Quantum bond vibrations in a C₁₆H₁₂⁺ skeleton with one five-membered ring and two six-membered rings

In a Su–Schrieffer–Heeger model without Coulomb terms, 15 π electrons in all, each of spin ½, move on 16 carbon atoms, bonded along 1–2–3–4–5–6–7–2, 4–11–12–13–14–15–16–12, 5–8–9–10–11. The one-electron matrix h has −t on each of the 18 bonds, and each t is the coordinate of its own untruncated oscillator, with the potential (t − 1)²/κ and the quantum ω. In units of an unstrained bond's hopping, κ = 0.5 and ω = 0.1. Enclose the ground energy E, counted from the free oscillators' zero-point energy.

Bounds are rounded outwards (lower ones down, upper ones up), and both terms of a bond's energy are rounded so as to lower it. The tables' gaps come from the printed numbers.

At t = 1, det(x + h) = (x² + x − 1)(x¹⁴ − x¹³ − 16x¹² + 15x¹¹ + 97x¹⁰ − 84x⁹ − 283x⁸ + 223x⁷ + 415x⁶ − 292x⁵ − 287x⁴ + 175x³ + 72x² − 35x − 1). The occupied Hückel levels are −2.433, −2.088, −1.738, −1.387, −1.129, −0.858, −0.618, −0.432, the last singly, which before rounding give −20.933. A Lewis structure that doubles 1–2, 3–4, 5–8, 6–7, 9–10, 11–12, 13–14, at t = 1.5, gives E ≤ −7·2.5 = −17.5.

At any geometry the electrons' energy is at least −tr|X| − μ, with X = h − μ, and tr|X| ≤ tr(A + XA⁻¹X)/2 for every matrix A > 0. That is quadratic in the t's, so H lies above a set of softened harmonic oscillators. For μ = 0 and a diagonal A, each atom adds −A/2. A bond gains −ct², with c the mean of 1/A on its two atoms, and its ground energy is −c/(1 − κc) + (ω/2)(√(1 − κc) − 1).
A = 2, as in McClelland's bound, gives E ≥ −16·1 − 18(0.6667 + 0.0067) = −28.1212. Better, take A = 1.4 on the one atom with one bond, 1.9 on the ten atoms with two bonds and 2.3 on the five atoms with three bonds:
one bond of type 1–3: c = 185/322, 1 − κc = 459/644, energy −0.8062 − 0.0078
six bonds of type 2–2: c = 10/19, 1 − κc = 14/19, energy −0.7143 − 0.0071
eight bonds of type 2–3: c = 210/437, 1 − κc = 332/437, energy −0.6326 − 0.0065
three bonds of type 3–3: c = 10/23, 1 − κc = 18/23, energy −0.5556 − 0.0058
So E ≥ −(1·1.4 + 10·1.9 + 5·2.3)/2 − 1·0.814 − 6·0.7214 − 8·0.6391 − 3·0.5614 = −27.8894.

From above, relaxing the bonds to t = 1 + κp, with p the bond order, moves the levels to −3.10, −2.69, −2.26, −1.79, −1.47, −1.14, −0.91, −0.51, at an elastic cost of 3.163. From the unrounded levels, that determinant gives E ≤ −24.074, and mixing in states with one phonon and one electron–hole pair gives E ≤ −24.128 (20 ms). The tables give upper minus lower bound relative to the upper bound's gain over Hückel, here 3.195. The choice A = |X|, with μ at the Fermi level, makes the inequality exact at one geometry, but here μ lies on the half-filled level, so |X| is singular. The first two rows are worked above, and the last bound is a separate certificate with a full matrix A.
A | E ≥ | gap
a number | −28.1212 | 125%
by number of bonds | −27.8894 | 118%
optimized (20 ms) | −24.462 | 10%

The optimized A leaves frequencies of 0.35 to 0.87 times ω. Against the determinant it loses 0.388, 32% of that in the potential's minimum and 68% in zero-point energy, while the phonon admixture gains 0.054. Uncertified:
bonds | relaxed t | mean t in the lower bound
1–2 | 1.34 | 1.34
2–3 | 1.26 | 1.26
2–7 | 1.23 | 1.23
3–4 | 1.33 | 1.32
4–5 | 1.25 | 1.25
4–11 | 1.22 | 1.22
5–6 | 1.26 | 1.25
5–8 | 1.28 | 1.28
6–7 | 1.38 | 1.38
8–9, 9–10 | 1.33 | 1.33
10–11 | 1.28 | 1.29
11–12 | 1.28 | 1.26
12–13, 12–16 | 1.23 | 1.24
13–14, 15–16 | 1.40 | 1.37
14–15 | 1.22 | 1.24

one change | range of relaxed t | E ≥, optimized A | E ≤ | gap
ω = 0.03 | as above | −24.262 | −24.091 | 5.4%
ω = 0.3 | as above | −24.932 | −24.215 | 22%
ω = 0.5 | as above | −25.343 | −24.285 | 32%
ω = 1 | as above | −26.255 | −24.422 | 53%
κ = 0.1 | 1.05 to 1.08 | −21.682 | −21.571 | 17%
κ = 0.2 | 1.09 to 1.15 | −22.385 | −22.210 | 14%
κ = 0.3 | 1.13 to 1.23 | −23.080 | −22.848 | 12%
κ = 1.2 | 1.41 to 2.02 | −29.324 | −28.644 | 8.8%
κ = 1.5 | 1.45 to 2.31 | −31.445 | −30.606 | 8.7%